The hyperfine ground state of a trapped electron with 46 nuclei

A spin 1/2, S₁, has H = Σ A S₁·I (model values, MHz) with 6 × ³⁵Cl (I = 3/2, A = 60), 8 × ³⁵Cl (I = 3/2, A = 30), 8 × ³⁵Cl (I = 3/2, A = 20) and 24 × ³⁹K (I = 3/2, A = 1). Bound the lowest energy E₀.

Bounds are rounded outwards (lower ones down, upper ones up), term by term in the sums for δ. Errors come from the printed bounds.

E₀ is at least the sum of the minima of H's parts, and for spins a ≤ b a dot product lies between −a(b+1) and ab. Nucleus by nucleus, E₀ ≥ −6×60×(1/2)×(3/2 + 1) − 8×30×(1/2)×(3/2 + 1) − 8×20×(1/2)×(3/2 + 1) − 24×1×(1/2)×(3/2 + 1) = −980.

Call the groups' total spins S₂ to S₅. A star of bonds has no sign problem, so by Perron–Frobenius the ground state has each at its largest size, K = 6×3/2 = 9 for S₂, 8×3/2 = 12 for S₃, 8×3/2 = 12 for S₄ and 24×3/2 = 36 for S₅. Lieb–Mattis gives its total spin, S = |9 + 12 + 12 + 36 − 1/2| = 137/2. The collinear state gives E₀ ≤ −(1/2)×(60×9 + 30×12 + 20×12 + 1×36) = −588, and group by group E₀ ≥ −60×(1/2)×(9 + 1) − 30×(1/2)×(12 + 1) − 20×(1/2)×(12 + 1) − 1×(1/2)×(36 + 1) = −643.5.

Slice the couplings into nested layers, each with one coupling to a sum of spins S(…):
  30 S₁·S₂ ≥ −30×(1/2)×(9 + 1) = −150
  10 S₁·S(2,3) ≥ −10×(1/2)×(21 + 1) = −110
  19 S₁·S(2,3,4) ≥ −19×(1/2)×(33 + 1) = −323
  S₁·S(2,3,4,5) ≥ −1×(1/2)×(69 + 1) = −35
So E₀ ≥ −618.

For spin 1/2 and A > 0 the ground state has every group up and the central spin down, mixed with single flip-flops. Its energy is −ΣAK/2 − δ, where the secular equation reads δ = Σ A²K/(2ΣAK + 2δ − A). Here 2ΣAK = 2352 and A²K = 60²×9 = 32400, 30²×12 = 10800, 20²×12 = 4800, 1²×36 = 36. The right side falls with δ, so upper and lower bounds alternate, starting from half the largest A:
  δ ≤ 30 gives δ ≥ 32400/2352 + 10800/2382 + 4800/2392 + 36/2411 ≥ 13.77 + 4.53 + 2 + 0.01 = 20.31
  δ ≥ 20.31 gives δ ≤ 32400/2332.62 + 10800/2362.62 + 4800/2372.62 + 36/2391.62 ≤ 13.89 + 4.58 + 2.03 + 0.02 = 20.52
  δ ≤ 20.52 gives δ ≥ 32400/2333.04 + 10800/2363.04 + 4800/2373.04 + 36/2392.04 ≥ 13.887 + 4.57 + 2.022 + 0.015 = 20.494
  δ ≥ 20.494 gives δ ≤ 32400/2332.988 + 10800/2362.988 + 4800/2372.988 + 36/2391.988 ≤ 13.888 + 4.571 + 2.023 + 0.016 = 20.498
So E₀ ≥ −(2352/4 + 20.498) = −608.498, and E₀ ≤ −608.494.

From above, couple spins of sizes a and b to c (a ⊗ b → c), step by step. In a coupled state Sᵢ acts as gᵢS(X) (projection theorem), with g = 1 at first. Joining X to Y adds the energy G times the product S(X)·S(Y), where G = Σ A gᵢgⱼ over the bonds between them:
  Align S(2,3,4) to 33: g = 3/11 for spin 9 and 4/11 for spin 12.
  S₁ with S(2,3,4), 1/2 ⊗ 33 → 65/2: product (1088.75 − 0.75 − 1122)/2 = −17, G = 60×(3/11) + 30×(4/11) + 20×(4/11) = 380/11, energy −6460/11; g scales by (0.75 − 17)/1088.75 = −1/67 and 68/67.
  S(1,2,3,4) with S₅, 65/2 ⊗ 36 → 137/2: product (4760.75 − 1088.75 − 1332)/2 = 1170, G = 1×(−1/67) = −1/67, energy −1170/67.
So E₀ ≤ −6460/11 − 1170/67 < −604.73, with S = 137/2.

Diagonalizing 5 states certifies −608.4961 ≤ E₀ ≤ −608.4960 MHz. Measured from the upper end, and relative to the 20.496 that it gains below the collinear state, the errors are 1813% for nuclei, 171% for groups, 46% for layers, <0.01% for δ's lower bound on E₀ and 18% for the coupled state. At total Sᶻ = 137/2, ⟨Sᶻ⟩ ≈ −0.483 for S₁, 8.988 for S₂, 11.996 for S₃, 11.998 for S₄ and 36.000 for S₅, which add up to it apart from rounding.